Quantum Max Cut on a graph with 7 vertices and 11 edges

On 7 qubits, hᵢⱼ = (1 − SWAPᵢⱼ)/2 projects on a singlet. Bound the top eigenvalue λ of Σ hᵢⱼ over the 11 edges 1–2, 1–7, 2–3, 2–6, 2–7, 3–4, 3–7, 4–5, 5–6, 5–7, 6–7.

Bounds are rounded outwards (lower ones down, upper ones up). Percentages come from the printed bounds, and the share of λ that the matching achieves is rounded down.

Any state's score bounds λ from below. A maximum cut, {1,3,5,6} | {2,4,7}, misses 2–7, 5–6, and scores 9/2 as a product state. Singlets on the matching 2–6, 3–7, 4–5 leave 1/4 on the other edges, and score 3 + 8/4 = 5.

From above, a star of d edges has Σh ≤ (d+1)/2, so the positive parts of 2⟨h⟩ − 1 form a fractional matching. Its dual, yᵢ + yⱼ ≥ 1 with y = 1/2 on every vertex, gives λ ≤ (11 + 3.5)/2 = 7.25.

Squares of Hermitian operators are nonnegative, and expand by h² = h and {hᵢⱼ, hᵢₖ} = (hᵢⱼ + hᵢₖ − hⱼₖ)/2.
  (2 − (h₁₂ + h₂₃ + h₂₆ + h₂₇))² = 4 − 1.5(h₁₂ + h₂₃ + h₂₆ + h₂₇) − 0.5(h₁₃ + h₁₆ + h₁₇ + h₃₆ + h₃₇ + h₆₇), weight 170
  (5 − 2h₂₃ − 3(h₃₄ + h₃₇))² = 25 − 10h₂₃ − 13.5(h₃₄ + h₃₇) − 3(h₂₄ + h₂₇) − 4.5h₄₇, weight 6
  (3 − 2(h₃₄ + h₄₅))² = 9 − 6(h₃₄ + h₄₅) − 2h₃₅, weight 39
  (6 − 3h₄₅ − 4h₅₆ − 2h₅₇)² = 36 − 18h₄₅ − 22h₅₆ − 13h₅₇ − 6h₄₆ − 3h₄₇ − 4h₆₇, weight 4
  (5 − 3(h₂₆ + h₅₆) − h₆₇)² = 25 − 15(h₂₆ + h₅₆) − 6h₆₇ − 4.5h₂₅ − 1.5(h₂₇ + h₅₇), weight 4
  (10 − 6h₁₇ − 5h₃₇ − 3h₅₇ − h₆₇)² = 100 − 57h₁₇ − 50h₃₇ − 33h₅₇ − 12h₆₇ − 15h₁₃ − 9h₁₅ − 3h₁₆ − 7.5h₃₅ − 2.5h₃₆ − 1.5h₅₆, weight 3
  (3 − 2(h₁₂ + h₁₇ + h₂₇))² = 9 − 6(h₁₂ + h₁₇ + h₂₇), weight 10
  (3 − 2(h₅₆ + h₅₇ + h₆₇))² = 9 − 6(h₅₆ + h₅₇ + h₆₇), weight 26
The weighted sum is ≥ 0, with constant 170×4 + 6×25 + 39×9 + 4×36 + 4×25 + 3×100 + 10×9 + 26×9 = 2049. Dropping non-edges, each coefficient of −h should reach 315:
  1–2: 170×1.5 + 10×6 = 315
  1–7: 170×0.5 + 3×57 + 10×6 = 316
  2–3: 170×1.5 + 6×10 = 315
  2–6: 170×1.5 + 4×15 = 315
  2–7: 170×1.5 + 6×3 + 4×1.5 + 10×6 = 339
  3–4: 6×13.5 + 39×6 = 315
  3–7: 170×0.5 + 6×13.5 + 3×50 = 316
  4–5: 39×6 + 4×18 = 306, short by 9
  5–6: 4×22 + 4×15 + 3×1.5 + 26×6 = 308.5, short by 6.5
  5–7: 4×13 + 4×1.5 + 3×33 + 26×6 = 313, short by 2
  6–7: 170×0.5 + 4×4 + 4×6 + 3×12 + 26×6 = 317
Since h ≤ 1, λ ≤ (2049 + 17.5)/315 < 6.5604.

Diagonalization certifies 6.02082 ≤ λ ≤ 6.02083. Measured from the lower end, the stars are 20% off and these squares 9.0%. At level k of a hierarchy, a semidefinite program finds the best sum of squares of degree-k polynomials in Paulis or swaps:
  Pauli level 1 (21 moments): λ ≤ 8.1311, 35% off
  swap level 1 (126 moments): λ ≤ 6.0854, 1.1% off
  Pauli level 2 (126 moments): λ ≤ 6.0413, 0.34% off
  swap level 2 (231 moments, 1 s): λ ≤ 6.02083, <0.001% off

Uncertified ⟨h⟩ at swap level 1 (in brackets, the top eigenstate): 0.70 (0.67) on 1–2, 0.63 (0.59) on 1–7, 0.52 (0.52) on 2–3, 0.68 (0.75) on 2–6, 0.09 (0.08) on 2–7, 0.68 (0.60) on 3–4, 0.67 (0.68) on 3–7, 0.74 (0.84) on 4–5, 0.43 (0.22) on 5–6, 0.55 (0.60) on 5–7, 0.39 (0.48) on 6–7. The relaxation puts 7.659 on the 21 pairs within {1…7}, where a total spin ≥ 1/2 allows (7 − 1)(7 + 3)/8 = 7.5. That constraint alone gives 6.0558, closing 46% of the gap.

Total spin 7/2 scores 0. For each lower total spin S, the top eigenvalue, and its bound from swap level 1 with ⟨hS²⟩ = S(S+1)⟨h⟩ imposed:
  S = 5/2, irrep [6,1], dimension 7 − 1 = 6: 3.076; bound 3.077
  S = 3/2, irrep [5,2], dimension 21 − 7 = 14: 4.865; bound 4.916
  S = 1/2, irrep [4,3], dimension 35 − 21 = 14: 6.021; bound 6.045
Only S = 1/2 has a bound reaching λ.

By the printed squares alone, the matching achieves 5/6.5604 ≥ 76.2% of λ.